Overlapping pair projectors on a graph of six sites and seven bonds

Each site has d states, and Pᵢⱼ projects two sites on the pair state (i,j) = Σₖ|kk⟩/√d. Enclose the lowest eigenvalue E₀ of
  (a) H = −2P₁₂ − 4P₂₃ − 3P₂₄ − 2P₃₄ − 4P₃₅ − 4P₄₅ − 2P₅₆, with d = 3
  (b) H = −P₁₂ − 3P₂₃ − P₂₄ − P₃₄ − 3P₃₅ − P₄₅ − P₅₆, with d = 5
  (c) H = −3P₁₂ − P₂₃ − P₂₄ − 3P₃₄ − P₃₅ − P₄₅ − 3P₅₆, with d = 4

Bounds, including intermediate ones, are rounded outwards (lower ones down, upper ones up). Percentages come from the rounded numbers as printed.

(a) Giving each term its own lowest eigenvalue, E₀ ≥ −21. Two projectors that share a site obey PP′P = P/d², so their ranges overlap by 1/d. Divide each bond's coupling into weights w for its two ends. Around one site, Σ wP is then at most the top eigenvalue of the Gram matrix with diagonal w and other entries √(ww′)/d. That matrix is diagonal plus rank one, so a number λ, no less than any w, is at least that eigenvalue if Σ w/(dλ − (d − 1)w) ≤ 1. Split −H into the left sides of
  2P₁₂ + (5/2)P₂₃ + 2P₂₄ ≤ 3.65, as 2/6.95 + 2.5/5.95 + 2/6.95 ≤ 0.9958
  (3/2)P₂₃ + P₃₄ + (3/2)P₃₅ ≤ 2.27, as 1.5/3.81 + 1/4.81 + 1.5/3.81 ≤ 0.9954
  P₂₄ + P₃₄ + P₄₅ ≤ 5/3, as 1/3 + 1/3 + 1/3 = 1
  (5/2)P₃₅ + 3P₄₅ + 2P₅₆ ≤ 4.24, as 2.5/7.72 + 3/6.72 + 2/8.72 ≤ 0.9997
So E₀ ≥ −887/75 ≥ −11.8267.

For an upper bound, take 3a + 2b + c with a = (1,6)(2,3)(4,5), b = (1,6)(2,4)(3,5), c = (1,2)(3,4)(5,6). Two such products, drawn together, form loops, and overlap by d^(loops − pairs). Pᵢⱼ multiplies that by 1 if i and j are an odd number of steps apart on a loop, by 1/d if an even number, and by 1/d² if on different loops. So
  ⟨a|H|a⟩ = −(8 + 13/9) = −85/9
  ⟨a|b⟩ = 1/3, ⟨a|H|b⟩ = −(1/3)(15 + 2/3 + 4/9) = −145/27
  ⟨a|c⟩ = 1/9, ⟨a|H|c⟩ = −(1/9)(14 + 7/3) = −49/27
  ⟨b|H|b⟩ = −(7 + 14/9) = −77/9
  ⟨b|c⟩ = 1/9, ⟨b|H|c⟩ = −(1/9)(13 + 8/3) = −47/27
  ⟨c|H|c⟩ = −(6 + 15/9) = −23/3
and ⟨H⟩ = [9·(−85/9) + 12·(−145/27) + 6·(−49/27) + 4·(−77/9) + 4·(−47/27) − 23/3]/[9 + 12·(1/3) + 6·(1/9) + 4 + 4·(1/9) + 1] = −1412/129 ≤ −10.9457.

Hence −11.8267 ≤ E₀ ≤ −10.9457, a gap of 10% of the trial energy's depth below the spectrum's mean (at −7/3). Numerically (uncertified) E₀ ≈ −11.2925, so the lower bound has 61% of the slack.

(b) Term by term, E₀ ≥ −11. Split −H into the left sides of
  P₁₂ + P₂₃ + P₂₄ ≤ 1.4, as 1/3 + 1/3 + 1/3 = 1
  2P₂₃ + P₃₄ + 2P₃₅ ≤ 2.51, as 2/4.55 + 1/8.55 + 2/4.55 ≤ 0.9961
  P₃₅ + P₄₅ + P₅₆ ≤ 1.4, as 1/3 + 1/3 + 1/3 = 1
So E₀ ≥ −5.31.

For an upper bound, take 4a + 2b + c with a = (1,2)(3,5)(4,6), b = (1,5)(2,3)(4,6), c = (1,2)(3,4)(5,6). So
  ⟨a|H|a⟩ = −(4 + 7/25) = −107/25
  ⟨a|b⟩ = 1/5, ⟨a|H|b⟩ = −(1/5)(7 + 4/25) = −179/125
  ⟨a|c⟩ = 1/5, ⟨a|H|c⟩ = −(1/5)(6 + 1/5 + 4/25) = −159/125
  ⟨b|H|b⟩ = −(3 + 8/25) = −83/25
  ⟨b|c⟩ = 1/25, ⟨b|H|c⟩ = −(1/25)(9 + 2/5) = −47/125
  ⟨c|H|c⟩ = −(3 + 8/25) = −83/25
and ⟨H⟩ = [16·(−107/25) + 16·(−179/125) + 8·(−159/125) + 4·(−83/25) + 4·(−47/125) − 83/25]/[16 + 16·(1/5) + 8·(1/5) + 4 + 4·(1/25) + 1] ≤ −4.6098.

Hence −5.31 ≤ E₀ ≤ −4.6098, a gap of 17% of the trial energy's depth below the spectrum's mean (at −11/25).

(c) Term by term, E₀ ≥ −13. Split −H into the left sides of
  3P₁₂ + (1/2)P₂₃ + (1/2)P₂₄ ≤ 3.08, as 3/3.32 + 0.5/10.82 + 0.5/10.82 ≤ 0.9961
  (1/2)P₂₃ + (3/2)P₃₄ + (1/2)P₃₅ ≤ 1.6, as 0.5/4.9 + 1.5/1.9 + 0.5/4.9 ≤ 0.9936
  (1/2)P₂₄ + (3/2)P₃₄ + (1/2)P₄₅ ≤ 1.6, as 0.5/4.9 + 1.5/1.9 + 0.5/4.9 ≤ 0.9936
  (1/2)P₃₅ + (1/2)P₄₅ + 3P₅₆ ≤ 3.08, as 0.5/10.82 + 0.5/10.82 + 3/3.32 ≤ 0.9961
So E₀ ≥ −9.36.

For an upper bound, take 4a + b with a = (1,2)(3,4)(5,6), b = (1,2)(3,5)(4,6). So
  ⟨a|H|a⟩ = −(9 + 4/16) = −37/4
  ⟨a|b⟩ = 1/4, ⟨a|H|b⟩ = −(1/4)(10 + 1/4 + 2/16) = −83/32
  ⟨b|H|b⟩ = −(4 + 9/16) = −73/16
and ⟨H⟩ = [16·(−37/4) + 8·(−83/32) − 73/16]/[16 + 8·(1/4) + 1] = −2773/304 ≤ −9.1217.

Hence −9.36 ≤ E₀ ≤ −9.1217, a gap of 2.9% of the trial energy's depth below the spectrum's mean (at −13/16). Numerically E₀ ≈ −9.3060, so the upper bound has 77% of the slack.